Freezing one spin at a time: a lower bound for a 16-site piece of the square lattice in the Hubbard model

The sites, with one orbital each, lie on a square grid:

     1   2   3
 4   5   6   7   8
 9  10      11  12  13
            14  15  16

The 21 nearest-neighbour bonds are 1–2–3, 4–5–6–7–8, 9–10, 11–12–13, 14–15–16, 1–5, 2–6, 3–7, 4–9, 5–10, 7–11, 8–12, 11–14, 12–15 and 13–16. The Hamiltonian is H = −t Σ hᵢⱼ + Σ εᵢnᵢ + U Σ nᵢ↑nᵢ↓, where hᵢⱼ = Σσ (c†ᵢσ cⱼσ + h.c.) hops along a bond. Here t = 1 and U = 6, so energies are in units of t. The site energy εᵢ is 1 on site 11, and 0 elsewhere.

We bound E₀, the lowest energy of this finite lattice model with 16 electrons, from below using only 16×16 matrices.

Bounds are rounded outwards (lower ones down, upper ones up), unless marked “about”. Gaps and percentages come from the printed numbers.

The one-electron levels are −2.784, −2.462, −1.885, −1.239, −0.840, −0.566, −0.300, 0, 0.217, 0.316, 0.589, 1.023, 1.444, 1.896, 2.550 and 3.044, so 16 free electrons close a shell below a gap of 0.217. Minimizing the one-body part and the interaction separately gives about −20.15. From above, the best determinant found, with Sᶻ = 1, gives −5.491 and a matrix-product state of bond dimension 200 gives E₀ ≤ −6.676, a correlation energy of 1.185.

Every multiplet has a state with eight electrons of each spin. Write H = H↑ + H↓, where H↑ has the up spins' one-body terms and half of the interaction. The down electrons don't move in H↑ (a Falicov–Kimball model), so its minimum is found by freezing them on eight sites, raising those by 3, and filling the lowest eight levels. H↓ has the same minimum. There are 12,870 patterns, in 9,438 symmetry classes, and all were bounded in interval arithmetic in 0.5 s. These are the lowest eight and the highest two. A bond is cut if just one of its ends holds a frozen electron.

frozen on | equivalent patterns | bonds cut | moving electrons there | energy ≥
{1, 3, 6, 8, 9, 11, 13, 15} | 1 | 19 | 0.93 | −4.5813
{2, 5, 7, 8, 9, 11, 13, 15} | 1 | 19 | 0.91 | −4.5730
{1, 3, 4, 6, 8, 11, 13, 15} | 2 | 19 | 0.91 | −4.5159
{3, 5, 6, 8, 9, 11, 13, 15} | 1 | 19 | 0.89 | −4.5085
{2, 3, 5, 8, 9, 11, 13, 15} | 1 | 19 | 0.89 | −4.5067
{3, 4, 6, 8, 10, 11, 13, 15} | 1 | 19 | 0.88 | −4.5031
{1, 4, 6, 8, 10, 11, 13, 15} | 1 | 19 | 0.88 | −4.5018
{1, 3, 4, 6, 10, 11, 13, 15} | 1 | 19 | 0.87 | −4.4840
{1, 2, 3, 7, 8, 14, 15, 16} | 1 | 8 | 1.54 | −1.8783
{4, 5, 6, 7, 8, 9, 10, 12} | 1 | 7 | 1.56 | −1.7999

With {1, 3, 6, 8, 9, 11, 13, 15} frozen, the filled levels are −1.947, −1.556, −1.063, −0.449, −0.246, −0.054, 0 and 0.735, and the next is 3.031. No pattern cuts more than its 19 bonds. Before rounding, the filled levels add up to the table's first energy, so E₀ ≥ 2×(−4.5813) = −9.1626. That closes 82% of the distance from −20.15 to the upper bound and leaves 210% of the correlation energy.

Nothing yet makes the frozen and the moving electrons share one density, as the two spins do at Sᶻ = 0 in any multiplet. Adding Σ wᵢ(nᵢ↑ − nᵢ↓) to H↑ and subtracting it from H↓ leaves H unchanged, and keeps the halves mirror images. A moving electron now pays wᵢ and a frozen one −wᵢ. The table gives mean densities per spin and site for the pattern above, each rounded on its own, and tuned values of w, with w₁ = 0.

equivalent sites | frozen | moving | trial state | w
1 | 1 | 0.11 | 0.50 | 0
2 | 0 | 0.87 | 0.50 | −0.01
3 | 1 | 0.10 | 0.50 | 0
4, 10 | 0 | 0.92 | 0.50 | −0.03
5 | 0 | 0.87 | 0.50 | −0.01
6 | 1 | 0.13 | 0.50 | 0.01
7 | 0 | 0.84 | 0.50 | 0.02
8 | 1 | 0.10 | 0.50 | −0.01
9 | 1 | 0.17 | 0.50 | −0.02
11 | 1 | 0.09 | 0.48 | −0.61
12 | 0 | 0.85 | 0.50 | −0.07
13 | 1 | 0.10 | 0.50 | 0
14 | 0 | 0.91 | 0.51 | −0.04
15 | 1 | 0.13 | 0.50 | 0.03
16 | 0 | 0.90 | 0.50 | 0

lowest patterns now | bonds cut | filled levels' sum ≥ | Σw over the pattern | energy ≥
{1, 3, 4, 6, 8, 10, 13, 15} | 18 | −4.2248 | −0.03 | −4.1948
{2, 5, 7, 8, 9, 12, 14, 16} | 19 | −4.3346 | −0.14 | −4.1946
{2, 5, 7, 8, 9, 13, 14, 15} | 18 | −4.2315 | −0.04 | −4.1915
{2, 3, 5, 7, 9, 12, 14, 16} | 19 | −4.3213 | −0.13 | −4.1913
{1, 3, 6, 8, 9, 11, 13, 15} | 19 | −4.7911 | −0.6 | −4.1911
{2, 4, 5, 7, 10, 12, 14, 16} | 19 | −4.3588 | −0.17 | −4.1888

So E₀ ≥ 2×(−4.1948) = −8.3896, and the gap shrinks by 31%, to 145% of the correlation energy. For other U and electron numbers N the same steps give:

U | N | a lowest pattern at w = 0 | bonds cut | E₀ ≥ | with tuned w | E₀ ≤ (determinant)
−4 | 16 | {2, 4, 5, 7, 10, 12, 14, 16} | 19 | −43.428 | −43.053 | −40.217
0.5 | 16 | {1, 3, 6, 8, 9, 11, 13, 15} | 19 | −18.552 | −18.246 | −18.037
2 | 16 | {1, 3, 6, 8, 9, 11, 13, 15} | 19 | −14.812 | −14.272 | −12.567
4 | 16 | {1, 3, 6, 8, 9, 11, 13, 15} | 19 | −11.428 | −10.735 | −7.977
8 | 16 | {2, 5, 7, 8, 9, 11, 13, 15} | 19 | −7.596 | −6.767 | −4.026
16 | 16 | {2, 5, 7, 8, 9, 11, 13, 15} | 19 | −4.395 | −3.463 | −1.596
6 | 10 | {4, 6, 11, 13, 14} | 10 | −15.268 | −14.346 | −10.987
6 | 12 | {1, 3, 4, 9, 10, 11} | 9 | −14.271 | −13.304 | −9.570
6 | 14 | {1, 3, 4, 8, 10, 11, 14} | 13 | −12.552 | −11.391 | −7.868
6 | 18 | {2, 5, 7, 8, 11, 12, 13, 15, 16} | 11 | −0.298 | 1.014 | 4.575
6 | 20 | {1, 2, 5, 6, 7, 8, 11, 12, 14, 15} | 6 | 10.095 | 11.212 | 15.016
6 | 22 | {2, 4, 5, 6, 7, 8, 11, 12, 14, 15, 16} | 8 | 21.395 | 22.423 | 25.656